Weighted clusters for the spin-1/2 Heisenberg model in a field on a modulated triangular lattice, J = (0.3, 0.5, 1), h = 0.5

Spins 1/2 sit on an infinite triangular lattice with a periodic pattern of couplings. Its 2D cell has four sites (A1 to A3, B), and B(1,−1) is B shifted by (1,−1) cells. Each cell's twelve bonds form three symmetry classes:
class 1, J₁ = 0.3: A1–B, A2–B(1,−1), A3–B (making three-arm stars)
class 2, J₂ = 0.5: A1–A2, A1–A2(0,1), A1–A3(1,0), A1–A3(0,1), A2–A3, A2–A3(1,0) (making a connected net)
class 3, J₃ = 1: A1–B(1,0), A2–B, A3–B(0,−1) (making three-arm stars)
H = Σ J Sᵢ·Sⱼ − h Σ Sᶻᵢ counts each bond once, with h = 0.5 and ħ = 1. Bound the ground-state energy per site, e.

Bounds are rounded outwards (lower ones down, upper ones up), and the levels in the term-by-term sum down. Unless stated otherwise, gaps and percentages come from the printed numbers.

Let c₁, c₂, c₃ be the means of ⟨S·S⟩ over each class and m(A), m(B) those of ⟨Sᶻ⟩ over each letter's sites. Then e = 0.225 c₁ + 0.75 c₂ + 0.75 c₃ − 0.375 m(A) − 0.125 m(B). Let each bond take the field (5/33)|J| from an A site and (5/39)|J| from a B site. One bond splits by its total Sᶻ, with levels −0.075 ± √(0.15² + (1/286)²), 189/5720, 669/5720 in class 1; −0.375, 0.125, 13/264, 53/264 in class 2; −0.25 ± √(0.5² + (5/429)²), 63/572, 223/572 in class 3. Term by term, e ≥ −(3/4) × 0.2251 − (3/2) × 0.375 − (3/4) × 0.7502 > −1.2940.

Any state bounds e from above. These repeat a unit along the given cell vectors, perhaps with commuting or disjoint gates on top, so that interval arithmetic can evaluate them on the infinite lattice.
optimized unit | repeated by | e ≤
twelve unentangled spins | (1,1) (1,−2) | −0.2844
twelve spins with 36 commuting gates exp(−iθSᶻSᶻ), one a bond, in local axes | (1,1) (1,−2) | −0.4023
one 16-site and one 8-site cluster | (3,−3) (1,1) | −0.4064
one 12-site cluster joined by three 4-site gates | (1,1) (1,−2) | −0.4203

For Anderson's cluster bound, spread one cell's total couplings, 0.9 for c₁, 3 for c₂, 3 for c₃, −1.5 for m(A) and −0.5 for m(B), over the matching terms in a cluster, to make an operator W. Averaged over its symmetry copies, ⟨W⟩ = 4e in the ground state, so e ≥ λ/4 for its lowest eigenvalue λ. The weights can be tuned, and other terms added with weights that cancel over equivalent places, since neither changes that average. These are six of 50 clusters tried with tuned weights, each the best trade-off of bound and simplicity in its size range, except III, picked as a weaker contrast:
I, a triangle with two of its nine neighbours: A1, A2, B, A3(1,0), A3(0,1)
II, A1 with five of its six neighbours and one further site: A1, B, A1(−1,0), A2, A3(0,1), A2(0,1), A3(1,0)
III, B with its six neighbours: B, A1, A3, A2(−1,1), A2, A1(−1,0), A3(0,1)
IV, A1 with its six neighbours and two further sites: A1, B, B(1,0), A2, A3(0,1), A2(0,1), A3(1,0), A2(1,0), A3(1,1)
V, a class-3 bond with six of its eight neighbours and four further sites: A1, B(1,0), A2(0,1), A3(1,0), A2, A3(0,1), A2(1,0), A3(1,1), A1(0,1), A1(1,−1), B(0,1), B(1,−1)
VI, A1 with its six neighbours and seven further sites: A1, B, B(1,0), A1(1,0), A2, A3(0,1), A2(0,1), A3(1,0), A2(1,0), A3(1,1), B(0,1), B(1,−1), A1(0,1), A1(1,−1)

The table has certified lower bounds on e, with the number of free weights in brackets. The gap is from a row's best bound to the best trial state's energy, relative to that energy's magnitude, 0.4203.
cluster | sites | bonds by class | equal weights | tuned weights | added pair terms | added three-site terms | gap | seconds
I | 5 | 1+4+2 | −0.5814 | −0.5458 (7) | −0.5419 (15) | −0.5378 (23) | 28% | 0.2
II | 7 | 1+6+3 | −0.5506 | −0.4870 (6) | −0.4825 (14) | −0.4795 (21) | 14% | 0.5
III | 7 | 3+6+3 | −0.5946 | −0.5655 (1) | none free | none free | 35% | 0.4
IV | 9 | 3+8+5 | −0.5217 | −0.4659 (10) | −0.4602 (30) | −0.4559 (76) | 8.5% | 3
V | 12 | 6+12+5 | −0.5623 | −0.4582 (14) | −0.4521 (50) | −0.4472 (187) | 6.4% | 50
VI | 14 | 8+14+7 | −0.5494 | −0.4542 (20) | −0.4477 (84) | not run | 6.5% | 65
On V, tuned weights close 73% of the gap from −0.5623, added pair terms 4.3% and added three-site terms 3.5%. The 5 sites of I beat the 7 of III by 0.0277.

Number the sites of IV from 1 to 9. Each row's terms share its weight evenly.
for | terms | equal weight | mean in a ground state of that W | tuned weight
c₁ | 1–2 | 0.3 | −0.124 | 0.168
c₁ | 3–6, 3–7 | 0.6 | 0.176 | 0.732
c₂ | 1–4, 1–5 | 0.75 | 0.098 | 1.118
c₂ | 1–6, 1–7 | 0.75 | −0.349 | 1.141
c₂ | 4–7, 5–6 | 0.75 | −0.305 | 0.505
c₂ | 6–9, 7–8 | 0.75 | −0.475 | 0.236
c₃ | 1–3 | 0.6 | −0.438 | 1.259
c₃ | 2–4, 2–5 | 1.2 | −0.474 | 0.273
c₃ | 3–8, 3–9 | 1.2 | −0.375 | 1.468
m(A) | 1 | −3/14 | 0.066 | −0.623
m(A) | 4, 5 | −3/7 | 0.240 | −0.416
m(A) | 6, 7 | −3/7 | −0.110 | −0.275
m(A) | 8, 9 | −3/7 | 0.168 | −0.186
m(B) | 2 | −0.25 | −0.122 | −0.114
m(B) | 3 | −0.25 | −0.041 | −0.386
Equal weights let c₂ be −0.475 on 6–9 but 0.098 on the equivalent 1–4. Tuning gives these two terms the weights 0.12 and 0.56, and both means become −0.189 in a mixture of the tuned W's lowest states. For total Sᶻ = −3/2, −1/2, 1/2, 3/2, 5/2, W's lowest levels are −1.6350, −1.8020, −1.8639, −1.8628, −1.7816, and no other sector goes below the least of them. With these rounded weights, interval Cholesky factorization proves W ≥ −1.8639, so e ≥ −0.4660. The table's −0.4659 comes from a separate certificate, with the weights tuned to seven decimals.

That optimum still tells apart operators that the lattice makes equivalent. Added terms equalize the sets (a), (b) and (c) in turn, each the best of up to four tried, using three of the 20 further free weights.
set | added terms | mean just before its turn | weight
(a) | SˣSˣ + SʸSʸ on 4–6, 5–7 | −0.022 | 0.227
(a) | SˣSˣ + SʸSʸ on 4–8, 5–9 | −0.113 | −0.227
(b) | Sᶻ₄Sᶻ₆, Sᶻ₅Sᶻ₇ | 0.009 | 0.106
(b) | Sᶻ₄Sᶻ₈, Sᶻ₅Sᶻ₉ | −0.059 | −0.106
(c) | SˣSˣ + SʸSʸ on 2–6, 2–7 | 0.137 | 0.095
(c) | SˣSˣ + SʸSʸ on 3–4, 3–5 | 0.089 | −0.095
The 15 earlier weights are now 0.208, 0.692, 1.249, 1.218, 0.399, 0.134, 1.34, 0.193, 1.467, −0.743, −0.348, −0.279, −0.13, −0.056, −0.444. With this rounding, W ≥ −1.8496, so e ≥ −0.4624, a gain of 0.0036. With unrounded weights, the three steps bring 41%, 40% and 19% of the gain. The table's −0.4602 comes from a separate certificate, with all 30 free weights tuned to seven decimals.

The best lower bound is the table's entry for V with added three-site terms, whose certificate isn't printed. So −0.4472 ≤ e ≤ −0.4203, which is 0.1359 to 0.1628 below the unentangled state's −0.2844. Diagonalizing 16 sites with periods (2,−2) (1,1) gives an uncertified −0.4287.
uncertified mean | optimum of cluster V | best trial state | difference × coefficient in e
c₁ | 0.0507 | 0.0566 | 0.0013
c₂ | −0.1649 | −0.1267 | 0.0287
c₃ | −0.3974 | −0.3951 | 0.0017
m(A) | 0.1057 | 0.1265 | −0.0078
m(B) | −0.0229 | −0.0462 | 0.0029
The last column adds up to 0.0268, which differs from cluster V's gap of 0.0269 owing to rounding.

Retuning cluster V, without added terms, at other values of h gives these bounds, beside some of its uncertified means:
h | e ≥ | m(A) | m(B)
0.1 | −0.4364 | 0.03 | −0.01
0.3 | −0.4441 | 0.08 | −0.02
0.7 | −0.4775 | 0.15 | −0.03
0.9 | −0.5007 | 0.18 | −0.03
1.3 | −0.5635 | 0.27 | −0.05
Used as a trial state at another h, the original ground state has energy e + (−0.75 m(A) − 0.25 m(B))(h − 0.5), which can't be below that row's bound. Since e ≤ −0.4203, h = 1.3 gives 0.75 m(A) + 0.25 m(B) ≤ (−0.5635 + 0.4203)/(−0.8) ≤ 0.179 and h = 0.1 gives 0.75 m(A) + 0.25 m(B) ≥ (−0.4364 + 0.4203)/0.4 ≥ −0.041.